A Delsarte–Yudin test of orthogonal simplices with 2, 4, 4 and 4 vertices as a ground state of exp(−2r)/r on S⁹

N = 14 classical particles lie on the unit sphere in ℝ¹⁰, and r is the chord between two. The energy E sums exp(−2r)/r over all 91 pairs, and E₀ is its minimum. The candidate is the vertices of regular simplices of 2, 4, 4 and 4 points, centred at 0 in mutually orthogonal subspaces.

Bounds are rounded outwards (lower ones down, upper ones up). Unlike other decimals, differences from a bound (also as percentages) use its printed value.

The simplices contain 1 pair with inner product −1 and 18 pairs with inner product −1/3, and the other 72 pairs are orthogonal.

Write exp(−2r)/r as f(t), with t = x·y = 1 − r²/2. The zonal polynomials of S⁹ are P₁ = t, P₂ = (10t² − 1)/9, P₃ = (4t³ − t)/3, P₄ = (56t⁴ − 24t² + 1)/33, … Decimals are calculated from unrounded values, and then rounded.
t | partners n (mean) | f | P₂ | P₃ | P₄
−1 | 1/7 | 0.00915782 | 1 | −1 | 1
−1/3 | 18/7 | 0.0233677 | 1/81 | 5/81 | −79/2673
0 | 72/7 | 0.0417941 | −1/9 | 0 | 1/33
So E/N = ½ Σ n f = 0.245639. The candidate's structure factors S_k = 1 + Σ n P_k are S₁ = 0, S₂ = 2/63, S₃ = 64/63, S₄ = 2866/2079, so it's a 1-design. Any configuration's S_k are sums of squares, and for h = Σ c_k P_k,
2E/N = 14c₀ − h(1) + Σ n (f − h) + Σ_(k≥1) c_k S_k.
A bound needs h ≤ f and c₁, c₂, … ≥ 0.

Interpolating f at its own −1, −1/3, −1/3, 0, 0 gives Newton coefficients 0.00915782, 0.0213148, 0.0241013, 0.0295891, 0.0318523, and h = 0.0524094 + 0.100672 P₁ + 0.100657 P₂ + 0.0620072 P₃ + 0.0187701 P₄. It proves E₀/N ≥ 0.19960, and misses the candidate by (c₂S₂ + c₃S₃ + c₄S₄)/2 ≈ 0.0460.

In an ideal 2-design, the 13 partners would have Σt = −1, Σt² = 2/5. Radau quadrature puts them at −1 and the root of 20t + 1, with weights 0.37, 12.63. The divided differences of f at −1, −1/20, −1/20 are
order 0: 0.00915782, 0.0380352, 0.0380352
order 1: 0.0303972, 0.0706055
order 2: 0.0423245
Newton's products expand as
t + 1 = 1 + P₁
(t + 1)(t + 1/20) = 3/20 + (21/20) P₁ + (9/10) P₂
So h = 0.0459037 + 0.074838 P₁ + 0.0380921 P₂. The slack f − h = (t + 1)(t + 1/20)² f⁽³⁾(ξ)/6 is nonnegative, like every derivative of f. Hence E₀/N ≥ (14c₀ − h(1))/2 ≈ (14 × 0.0459037 − 0.158834)/2, and
0.24190 ≤ E₀/N ≤ 0.24564.

These bounds differ by 0.00374, which is 3.0% of the 0.123 saved over random positions. Of the slack, 66.9% comes from t = −1/3, 16.9% from t = 0 and 16.2% from S₂. The candidate is not a ground state: numerical descent reaches a verified E/N ≤ 0.24540, which is below the candidate's E/N by 0.00024, or 6.4% of the gap. So 0.24190 ≤ E₀/N ≤ 0.24540.

Lower degrees give 0.235 (degree 1, contacts at −0.077).